Casimir bounds for spins 1/2 on a triangulated polyhedron with 10 vertices

All 10 sites have spin s = 1/2. H = Σ J Sᵢ·Sⱼ over 24 bonds:
J = 1 on the path 1–2–…–10, 1–4, 1–6, 1–10, 2–4, 2–10, 3–9, 3–10, 4–6, 4–9, 5–7, 5–9, 6–8, 6–10, 7–9, 8–10
Bound E₀, the lowest of its 1024 energies, by splitting H into solvable pieces.

Bounds are rounded outwards (lower ones down, upper ones up). Gaps, the slack and its shares come from the printed numbers.

If H is a sum of pieces, E₀ is at least the sum of their lowest eigenvalues. S(A) sums the spins on the sites A, so S(A)² = Σ s(s+1) + 2Σ Sᵢ·Sⱼ. Two such spins of sizes a and b, coupled to c (written a ⊗ b → c), have S(A)·S(B) = [c(c+1) − a(a+1) − b(b+1)]/2. Images are under the 8 symmetries generated by (4 10)(5 8), (1 3)(6 9) and (1 5)(2 7)(3 8)(4 6)(9 10).

Minimizing each bond, E₀ ≥ −24×(1/2)×(1/2 + 1) = −18. That would need S₄·S(1,2,3,5,6,9) = −6×0.75 = −4.5, below its minimum −2.

A star is a site with some of its neighbours. A linear program shares the couplings among stars:
  0.5 S₄·S(1,2,3,5,6,9) ≥ −0.5×(1/2)×(3 + 1) = −1; likewise S₆·S(1,4,5,7,8,10), S₉·S(3,4,5,7,8,10) and S₁₀·S(1,2,3,6,8,9)
  0.5 S₁·S(2,4,6,10) ≥ −0.5×(1/2)×(2 + 1) = −0.75; likewise S₃·S(2,4,9,10), S₅·S(4,6,7,9) and S₈·S(6,7,9,10)
  0.5 S₂·S(1,3,4,10) ≥ −0.5×(1/2)×(2 + 1) = −0.75; likewise S₇·S(5,6,8,9)
Pairs in several pieces get their full J: 2×0.5 = 1 on 1–2, 1–4, 1–6, 2–4, 4–6 (and pairs equivalent by symmetry). So E₀ ≥ −4×1 − 4×0.75 − 2×0.75 = −8.5. No weights do better: ⟨Sᵢ·Sⱼ⟩ = −0.5 on 1–2, 1–6, 2–3, 3–9, 4–5, 5–7, 7–8, 8–10; −0.25 on 1–4, 1–10, 2–4, 2–10, 3–4, 3–10, 5–6, 5–9, 6–7, 6–8, 7–9, 8–9; −0.375 on 4–6, 4–9, 6–10, 9–10 obeys all such inequalities at this energy. But it makes S(1,4,6)² = 2.25 + 2×(−0.25 − 0.5 − 0.375) = 0, below its minimum 0.75.

Adding triangles:
  0.25 S(1,2,4)² ≥ 0.25×(1/2)×(3/2) = 0.1875 [8 images]
  0.25 S(1,4,6)² ≥ 0.25×(1/2)×(3/2) = 0.1875 [8 images]
Pairs in several pieces get their full J: 2×0.5 = 1 on 1–2, 1–4, 1–6, 2–4, 4–6 (and pairs equivalent by symmetry). Subtract the squares' s(s+1) terms, 12×0.75 = 9. So E₀ ≥ 8×0.1875 + 8×0.1875 − 9 = −6. Bicliques such as S(4,10)·S(1,2,3,6,9) gain nothing.

S(A)², S(B)² and S(A)·S(B) commute, so mixed pieces are solvable too, bonded or not:
  (3/7) S₄·S(1,2,3,5,6,9) + (3/56) S(1,2,3,5,6,9)² is least at 1/2 ⊗ 2 → 3/2: (3/7)×(−3/2) + (3/56)×6 = −9/28 [4 images]
  −(9/56) S₁·S(3,5,7,8,9) + (3/112) S(3,5,7,8,9)² is least at 1/2 ⊗ 3/2 → 2: −(9/56)×(3/4) + (3/112)×(15/4) = −9/448 [4 images]
  (2/7) S₁·S(2,4,6,10) + (1/28) S(2,4,6,10)² is least at 1/2 ⊗ 2 → 3/2: (2/7)×(−3/2) + (1/28)×6 = −3/14 [4 images]
  (1/4) S₂·S(1,3,4,10) + (1/32) S(1,3,4,10)² is least at 1/2 ⊗ 2 → 3/2: (1/4)×(−3/2) + (1/32)×6 = −3/16 [2 images]
  (1/16) S(1,2)·S(4,10) + (1/16) S(1,2)² − (5/64) S(4,10)² is least at 1 ⊗ 1 → 0: (1/16)×(−2) + (1/16)×2 − (5/64)×2 = −5/32 [4 images]
  −(3/56) S₄·S(7,8,10) + (1/112) S(7,8,10)² is least at 1/2 ⊗ 3/2 → 2: −(3/56)×(3/4) + (1/112)×(15/4) = −3/448 [4 images]
  −(1/16) S₁·S₃ ≥ −(1/16)×(1/2)×(1/2) = −1/64; likewise S₅·S₈
  −(1/4) S₂·S₆ ≥ −(1/4)×(1/2)×(1/2) = −1/16; likewise S₂·S₉, S₄·S₇ and S₇·S₁₀
Pairs in several pieces get their full J: 2/7 + 1/4 + 1/8 + 2×3/28 + 2×3/56 + 1/56 = 1 on 1–2; 2×3/28 + 1/16 + 2×3/56 − 1/16 − 2×9/56 = 0 on 1–3; 3/7 + 2/7 + 3/28 + 2×1/16 + 3/56 = 1 on 1–4; 2×3/28 + 2×3/56 − 2×9/56 = 0 on 1–5; 3/7 + 2/7 + 2×3/28 + 3/56 + 1/56 = 1 on 1–6; 3/28 + 3/56 − 9/56 = 0 on 1–7; 2×3/28 − 3/56 − 9/56 = 0 on 1–9; 3/7 + 1/4 + 2×1/14 + 2×1/16 + 3/56 = 1 on 2–4; 2×3/28 + 1/14 + 1/56 − 3/56 − 1/4 = 0 on 2–6; 2×3/7 + 2×1/14 = 1 on 4–6; 2×3/28 + 2×1/14 + 1/16 − 2×3/56 − 2×5/32 = 0 on 4–10 (and pairs equivalent by symmetry). Subtract the squares' s(s+1) terms, (21/8)×(3/4) = 63/32. So E₀ ≥ −4×9/28 − 4×9/448 − 4×3/14 − 2×3/16 − 4×5/32 − 4×3/448 − 2×1/64 − 4×1/16 − 63/32 = −11/2.

Any state's mean energy bounds E₀ from above. A collinear state with 2, 3, 5, 6, 8 down frustrates 1–4, 1–10, 2–3, 4–9, 5–6, 6–8, 7–9, 9–10 and gives −16×0.25 + 8×0.25 = −2. In a coupled state Sᵢ acts as gᵢS(A) (projection theorem), with g = 1 at first. Joining A to B adds the energy K times the product S(A)·S(B), where K = Σ J gᵢgⱼ over the bonds between them:
  Align S(1,3) to 1: g = 1/2.
  Align S(4,10) to 1: g = 1/2.
  Align S(5,8) to 1: g = 1/2.
  Align S(6,9) to 1: g = 1/2.
  S(1,3) with S₂, 1 ⊗ 1/2 → 1/2: product (0.75 − 2 − 0.75)/2 = −1, K = 2×1×(1/2) = 1, energy −1; g scales by (2 − 1)/0.75 = 4/3 and −1/3.
  S(5,8) with S(6,9), 1 ⊗ 1 → 1: product (2 − 2 − 2)/2 = −1, K = 4×1×(1/2)×(1/2) = 1, energy −1; g scales by 1/2 and 1/2.
  S(5,6,8,9) with S₇, 1 ⊗ 1/2 → 1/2: product (0.75 − 2 − 0.75)/2 = −1, K = 4×1×(1/4) = 1, energy −1; g scales by (2 − 1)/0.75 = 4/3 and −1/3.
  S(1,2,3) with S(4,10), 1/2 ⊗ 1 → 1/2: product (0.75 − 0.75 − 2)/2 = −1, K = 4×1×(1/2)×(2/3) + 2×1×(−1/3)×(1/2) = 1, energy −1; g scales by (0.75 − 1)/0.75 = −1/3 and 4/3.
  S(1,2,3,4,10) with S(5…9), 1/2 ⊗ 1/2 → 0: product (0 − 0.75 − 0.75)/2 = −0.75, K = 2×1×(−2/9)×(1/3) + 6×1×(1/3)×(2/3) = 32/27, energy −8/9.
So E₀ ≤ −4×1 − 8/9 = −44/9, with S = 0.

method | certified E₀ | relative gap to −5.2326
24 bonds | ≥ −18.0000 | 244%
+ 294 stars | ≥ −8.5000 | 62%
+ 16 triangles | ≥ −6.0000 | 15%
+ 73 bicliques | ≥ −6.0000 | 15%
28 pieces as above | ≥ −5.5000 | 5.1%
SDP, ⟨O†O⟩ ≥ 0 for O linear in the spins (12 moments, <0.1 s) | ≥ −9.0001 | 72%
SDP, O quadratic (121 moments, 0.1 s) | ≥ −5.2897 | 1.1%
collinear | ≤ −2.0000 | 62%
coupled | ≤ −4.8888 | 6.6%
diagonalization (blocks ≤ 90, <0.1 s) | −5.2327 to −5.2326 | 0

Uncertified ⟨Sᵢ·Sⱼ⟩, averaged over images, in the ground state (coupled state in brackets): −0.406 (−0.375) on 1–2, −0.241 (−0.292) on 1–4, −0.204 (−0.056) on 1–6, −0.042 (−0.042) on 2–4, −0.174 (−0.167) on 4–6. The last split's slack, −5.2326 + 5.5 = 0.2674, divides among its pieces by how far their means in that state (from unrounded correlations) exceed their minima:
piece | mean | minimum | share with images
−0.25 S₂·S₆ | −0.041 | −0.0625 | 32%
0.25 S₂·S(1,3,4,10) + (1/32) S(1,3,4,10)² | −0.163 | −0.1875 | 18%
0.0625 S(1,2)·S(4,10) + 0.0625 S(1,2)² − (5/64) S(4,10)² | −0.144 | −5/32 | 18%
(3/7) S₄·S(1,2,3,5,6,9) + (3/56) S(1,2,3,5,6,9)² | −0.3132 | −9/28 | 12%
(2/7) S₁·S(2,4,6,10) + (1/28) S(2,4,6,10)² | −0.2083 | −3/14 | 9%
−(9/56) S₁·S(3,5,7,8,9) + (3/112) S(3,5,7,8,9)² | −0.0156 | −9/448 | 7%
−(3/56) S₄·S(7,8,10) + (1/112) S(7,8,10)² | −0.0053 | −3/448 | 2%
−0.0625 S₁·S₃ | −0.0138 | −1/64 | 1%
Rounding makes the shares total 99%.

Diagonalization finds S = 0 for the ground state. It puts other total spins, led by 1, above −4.6908, so at least 0.5418 higher.